Casimir bounds for spins 1 on a 13-site fragment of the face-centred cubic lattice

All 13 sites have spin s = 1. H = Σ J Sᵢ·Sⱼ over 30 bonds:
J = 1 on 1–3, 1–5, 2–3, 2–4, 2–5, 2–6, 2–7, 3–5, 3–7, 3–8, 4–6, 4–7, 4–9, 5–7, 5–10, 6–7, 6–11, 7–8, 7–9, 7–10, 7–11, 7–12, 8–10, 8–12, 9–11, 9–12, 9–13, 10–12, 11–12, 11–13
Bound E₀, the lowest of its 1,594,323 energies, by splitting H into solvable pieces.

Bounds are rounded outwards (lower ones down, upper ones up). Gaps, the slack and its shares come from the printed numbers.

If H is a sum of pieces, E₀ is at least the sum of their lowest eigenvalues. S(A) sums the spins on the sites A, so S(A)² = Σ s(s+1) + 2Σ Sᵢ·Sⱼ. Two such spins of sizes a and b, coupled to c (written a ⊗ b → c), have S(A)·S(B) = [c(c+1) − a(a+1) − b(b+1)]/2. Images are under the 8 symmetries generated by (3 5)(8 10), (4 6)(9 11) and (1 13)(2 12)(3 9)(4 8)(5 11)(6 10).

Minimizing each bond, E₀ ≥ −30×1×(1 + 1) = −60. That would need S₇·S(2…6,8…12) = −10×2 = −20, below its minimum −11.

A star is a site with some of its neighbours. A linear program shares the couplings among stars:
  0.5 S₇·S(2…6,8…12) ≥ −0.5×1×(10 + 1) = −5.5
  0.5 S₂·S(3…7) ≥ −0.5×1×(5 + 1) = −3; likewise S₁₂·S(7…11)
  0.5 S₃·S(1,2,5,7,8) ≥ −0.5×1×(5 + 1) = −3; likewise S₅·S(1,2,3,7,10), S₉·S(4,7,11,12,13) and S₁₁·S(6,7,9,12,13)
  0.5 S₄·S(2,6,7,9) ≥ −0.5×1×(4 + 1) = −2.5; likewise S₆·S(2,4,7,11), S₈·S(3,7,10,12) and S₁₀·S(5,7,8,12)
  0.5 S₁·S(3,5) ≥ −0.5×1×(2 + 1) = −1.5; likewise S₁₃·S(9,11)
Pairs in several pieces get their full J: 2×0.5 = 1 on 1–3, 2–3, 2–4, 2–7, 3–5, 3–7, 3–8, 4–6, 4–7 (and pairs equivalent by symmetry). So E₀ ≥ −5.5 − 2×3 − 4×3 − 4×2.5 − 2×1.5 = −36.5. No weights do better: ⟨Sᵢ·Sⱼ⟩ = −1.5 on 1–3, 2–7; −1.25 on 2–3, 3–5; −1 on 2–4, 3–7, 3–8, 4–7; −2 on 4–6 (and images) obeys all such inequalities at this energy. But it makes S(2,4,6,7)² = 8 + 2×(−4×1 − 1.5 − 2) = −7, below its minimum 0.

Adding triangles and tetrahedra:
  0.25 S(2,3,5,7)² ≥ 0; likewise S(7,9,11,12)²
  0.25 S(2,4,6,7)² ≥ 0; likewise S(7,8,10,12)²
  0.5 S₃·S(1,2,8) ≥ −0.5×1×(3 + 1) = −2; likewise S₅·S(1,2,10), S₉·S(4,12,13) and S₁₁·S(6,12,13)
  0.25 S(1,3,5)² ≥ 0; likewise S(9,11,13)²
  0.25 S(2,4,6)² ≥ 0; likewise S(8,10,12)²
  0.25 S(3,7,8)² ≥ 0; likewise S(4,7,9)², S(5,7,10)² and S(6,7,11)²
Pairs in several pieces get their full J: 2×0.5 = 1 on 1–3, 2–3, 2–4, 2–7, 3–5, 3–7, 3–8, 4–6, 4–7 (and pairs equivalent by symmetry). Subtract the squares' s(s+1) terms, 10×2 = 20. So E₀ ≥ −4×2 − 20 = −28. Bicliques such as S(2,7)·S(3,4,5,6) gain nothing.

Any state's mean energy bounds E₀ from above. A collinear state with 3, 4, 5, 6, 12, 13 down frustrates 2–7, 3–5, 4–6, 7–8, 7–9, 7–10, 7–11, 8–10, 9–11 and gives −21×1 + 9×1 = −12. In a coupled state Sᵢ acts as gᵢS(A) (projection theorem), with g = 1 at first. Joining A to B adds the energy K times the product S(A)·S(B), where K = Σ J gᵢgⱼ over the bonds between them:
  Align S(1,2,10) to 3: g = 1/3.
  Align S(7,12,13) to 3: g = 1/3, inner bonds 1×1 = 1.
  Align S(9,11) to 2: g = 1/2, inner bonds 1×1 = 1.
  S₄ with S₆, 1 ⊗ 1 → 1: product (2 − 2 − 2)/2 = −1, K = 1, energy −1; g scales by 1/2 and 1/2.
  S(1,2,10) with S₅, 3 ⊗ 1 → 2: product (6 − 12 − 2)/2 = −4, K = 3×1×(1/3) = 1, energy −4; g scales by (12 − 4)/6 = 4/3 and −1/3.
  S(1,2,5,10) with S₈, 2 ⊗ 1 → 3: product (12 − 6 − 2)/2 = 2, K = 1×(4/9) = 4/9, energy 8/9; g scales by (6 + 2)/12 = 2/3 and 1/3.
  S(4,6) with S(7,12,13), 1 ⊗ 3 → 4: product (20 − 2 − 12)/2 = 3, K = 2×1×(1/3)×(1/2) = 1/3, energy 1; g scales by (2 + 3)/20 = 1/4 and 3/4.
  S(4,6,7,12,13) with S(9,11), 4 ⊗ 2 → 2: product (6 − 20 − 6)/2 = −10, K = 2×1×(1/8)×(1/2) + 6×1×(1/4)×(1/2) = 0.875, energy −8.75; g scales by (20 − 10)/6 = 5/3 and −2/3.
  S(1,2,5,8,10) with S₃, 3 ⊗ 1 → 2: product (6 − 12 − 2)/2 = −4, K = 2×1×(8/27) + 1×(−2/9) + 1×(1/3) = 19/27, energy −76/27; g scales by (12 − 4)/6 = 4/3 and −1/3.
  S(1,2,3,5,8,10) with S(4,6,7,9,11,12,13), 2 ⊗ 2 → 0: product (0 − 6 − 6)/2 = −6, K = 2×1×(5/24)×(32/81) + 3×1×(32/81)×(5/12) + 1×(−1/3)×(5/12) + 1×(−8/27)×(5/12) + 2×1×(5/12)×(4/9) = 745/972, energy −745/162.
So E₀ ≤ 3×1 − 1 − 4 + 8/9 − 8.75 − 76/27 − 745/162 = −5597/324, with S = 0.

method | certified E₀ | relative gap to −19.364
30 bonds | ≥ −60.000 | 210%
+ 1215 stars | ≥ −36.500 | 88%
+ 26 triangles and tetrahedra | ≥ −28.000 | 45%
+ 66 bicliques | ≥ −28.000 | 45%
+ mixtures of S(A)², S(B)², S(A)·S(B) on pairs, ≤ 6 connected sites, stars or bicliques (0.4 s) | ≥ −22.225 | 15%
SDP, ⟨O†O⟩ ≥ 0 for O linear in the spins (23 moments, <0.1 s) | ≥ −27.733 | 43%
SDP, O quadratic (632 moments, 0.8 s) | ≥ −20.372 | 5.2%
collinear | ≤ −12.000 | 38%
coupled | ≤ −17.274 | 11%
matrix-product state (77 multiplets kept, S = 0, 1 s) | ≤ −19.364 | 0

Uncertified ⟨Sᵢ·Sⱼ⟩, averaged over images, in the matrix-product state (coupled state in brackets): −1.207 (−1.255) on 1–3, −0.961 (−1.255) on 2–3, −0.803 (−0.772) on 2–4, −0.027 (0.006) on 2–7, 0.393 (0.944) on 3–5, −0.325 (−0.231) on 3–7, −1.158 (−0.979) on 3–8, −0.451 (−0.056) on 4–6, −0.345 (−0.275) on 4–7. The last split's slack, −19.364 + 28 = 8.636, divides among its pieces by how far their means in that state (from unrounded correlations) exceed their minima:
piece | mean | minimum | share with images
0.25 S(3,7,8)² | 0.59 | 0 | 27%
0.25 S(2,3,5,7)² | 0.90 | 0 | 21%
0.5 S₃·S(1,2,8) | −1.66 | −2 | 16%
0.25 S(2,4,6,7)² | 0.61 | 0 | 14%
0.25 S(1,3,5)² | 0.49 | 0 | 11%
0.25 S(2,4,6)² | 0.47 | 0 | 11%